Mean-field theory and entanglement in the XY model on a star with four arms

Each site has a spin ½ with Pauli matrices X, Y, Z, and a string is a product of these. Is the lowest energy of a product of single-site states also a lower bound on the lowest eigenvalue E₀?
  (a) H = −X₁X₂ − X₁X₃ − X₁X₄ − X₁X₅ − Y₁Y₂ − Y₁Y₃ − Y₁Y₄ − Y₁Y₅
  (b) H = −X₁X₂ − X₁X₃ − 3X₁X₄ − X₁X₅ − Y₁Y₂ − Y₁Y₃ − Y₁Y₄ − Y₁Y₅

Bounds are rounded outwards (lower ones down, upper ones up). Percentages come from the rounded numbers as printed.

(a) Such a product, with Bloch vectors (xᵢ, yᵢ, zᵢ), has the energy E = −x₁x₂ − x₁x₃ − x₁x₄ − x₁x₅ − y₁y₂ − y₁y₃ − y₁y₄ − y₁y₅. Each vector has length at most 1, so with one Lagrange multiplier for each site,
  L = 4(x₁² + y₁²) + (x₂² + y₂²) + (x₃² + y₃²) + (x₄² + y₄²) + (x₅² + y₅²) ≤ 8,
and completing the squares gives
  2E + L = (−x₁ + x₂)² + (−x₁ + x₃)² + (−x₁ + x₄)² + (x₁ − x₅)² + (−y₁ + y₂)² + (−y₁ + y₃)² + (−y₁ + y₄)² + (y₁ − y₅)².
So every product of single-site states, and every mixture of them, has E ≥ −4.

Now allow entanglement, and start from the uniform mixture with X₁X₂ = X₁X₃ = X₁X₄ = X₁X₅ = 1. With c = cos θ and s = sin θ, U = exp(iθG/2) has U†PU = cP + i·sPG if P anticommutes with G. Apply U in turn for
  G = Z₁X₂Y₅, c₁ = 24/25, s₁ = −7/25
  G = Z₁Y₃X₅, c₂ = 24/25, s₂ = −7/25
  G = Z₁Y₂X₃, c₃ = 24/25, s₃ = −7/25
  G = Z₁X₃Y₄, c₄ = 24/25, s₄ = −7/25
Only products of the fixed strings have nonzero means in the starting state, so ⟨X₁X₂⟩ = c₁c₂c₄ = 13824/15625, ⟨X₁X₃⟩ = c₁c₃c₄ = 13824/15625, ⟨X₁X₄⟩ = c₁c₂c₃ = 13824/15625, ⟨X₁X₅⟩ = c₂c₃c₄ = 13824/15625, ⟨Y₁Y₂⟩ = −c₁s₃c₄ = 4032/15625, ⟨Y₁Y₃⟩ = −s₂ = 7/25, ⟨Y₁Y₄⟩ = −c₁c₃s₄ = 4032/15625, ⟨Y₁Y₅⟩ = −s₁c₃c₄ = 4032/15625. This gives ⟨H⟩ = −13824/15625 − 13824/15625 − 13824/15625 − 13824/15625 − 4032/15625 − 7/25 − 4032/15625 − 4032/15625 ≤ −4.5930. That is 15% deeper than the bound on products. So mean-field theory gives no lower bound, and every ground state is entangled.

On any set of mutually anticommuting strings P, Σ⟨P⟩² ≤ 1, because the operator Σ⟨P⟩P has the mean Σ⟨P⟩² and squares to that same number. These inequalities can be added with weights. The weighted sets
  1 × {X₁X₃, Y₁Y₂}
  1 × {X₁X₂, Y₁Y₃}
  1 × {X₁X₅, Y₁Y₄}
  1 × {X₁X₄, Y₁Y₅}
add up to ⟨X₁X₂⟩² + ⟨X₁X₃⟩² + ⟨X₁X₄⟩² + ⟨X₁X₅⟩² + ⟨Y₁Y₂⟩² + ⟨Y₁Y₃⟩² + ⟨Y₁Y₄⟩² + ⟨Y₁Y₅⟩² ≤ 4. By Cauchy–Schwarz, with each squared coupling divided by its coefficient in that sum,
  ⟨H⟩² ≤ 4·(1 + 1 + 1 + 1 + 1 + 1 + 1 + 1) = 32,
so all states have ⟨H⟩ ≥ −4√2 ≥ −5.6569.

Hence −5.6569 ≤ E₀ ≤ −4.5930, a gap of 23% of the trial energy's depth below the spectrum's mean (at 0). Numerically (uncertified) E₀ ≈ −4.8990, so the lower bound has 71% of the slack.

(b) Here E = −x₁x₂ − x₁x₃ − 3x₁x₄ − x₁x₅ − y₁y₂ − y₁y₃ − y₁y₄ − y₁y₅. With
  L = 6(x₁² + y₁²) + (x₂² + y₂²) + (x₃² + y₃²) + 3(x₄² + y₄²) + (x₅² + y₅²) ≤ 12,
we have
  2E + L = (−x₁ + x₂)² + (−x₁ + x₃)² + 3(−x₁ + x₄)² + (x₁ − x₅)² + (−y₁ + y₂)² + (−y₁ + y₃)² + (−y₁ + y₅)² + (1/3)(3y₁ − y₄)² + (8/3)y₄².
So every product of single-site states has E ≥ −6.

Now allow entanglement, and start from the uniform mixture with X₁X₂ = X₁X₃ = X₁X₄ = X₁X₅ = 1. Apply U in turn for
  G = Z₁X₃Y₄, c₁ = 24/25, s₁ = −7/25
  G = Z₁X₄Y₅, c₂ = 40/41, s₂ = −9/41
  G = Z₁Y₃X₄, c₃ = 40/41, s₃ = −9/41
  G = Z₁Y₂X₄, c₄ = 40/41, s₄ = −9/41
Then ⟨X₁X₂⟩ = c₁c₂c₃ = 1536/1681, ⟨X₁X₃⟩ = c₁c₂c₄ = 1536/1681, ⟨X₁X₄⟩ = c₂c₃c₄ = 64000/68921, ⟨X₁X₅⟩ = c₁c₃c₄ = 1536/1681, ⟨Y₁Y₂⟩ = −c₂c₃s₄ = 14400/68921, ⟨Y₁Y₃⟩ = −c₂s₃c₄ = 14400/68921, ⟨Y₁Y₄⟩ = −s₁ = 7/25, ⟨Y₁Y₅⟩ = −s₂c₃c₄ = 14400/68921. This gives ⟨H⟩ = −1536/1681 − 1536/1681 − 3·(64000/68921) − 1536/1681 − 14400/68921 − 14400/68921 − 7/25 − 14400/68921 ≤ −6.4338. That is 7.2% deeper than the bound on products, so the ground state is entangled.

The weighted sets
  2 × {X₁X₃, Y₁Y₂}
  1 × {X₁X₂, Y₁Y₃}
  1 × {X₁X₄, Y₁Y₂}
  2 × {X₁X₄, Y₁Y₃}
  1 × {X₁X₂, Y₁Y₄}
  2 × {X₁X₅, Y₁Y₄}
  3 × {X₁X₄, Y₁Y₅}
add up to 2⟨X₁X₂⟩² + 2⟨X₁X₃⟩² + 6⟨X₁X₄⟩² + 2⟨X₁X₅⟩² + 3⟨Y₁Y₂⟩² + 3⟨Y₁Y₃⟩² + 3⟨Y₁Y₄⟩² + 3⟨Y₁Y₅⟩² ≤ 12. By Cauchy–Schwarz,
  ⟨H⟩² ≤ 12·(1/2 + 1/2 + 9/6 + 1/2 + 1/3 + 1/3 + 1/3 + 1/3) = 52,
so all states have ⟨H⟩ ≥ −2√13 ≥ −7.2112.

Hence −7.2112 ≤ E₀ ≤ −6.4338, a gap of 12% of the trial energy's depth below the spectrum's mean (at 0). Numerically E₀ ≈ −6.5228, so the lower bound has 89% of the slack.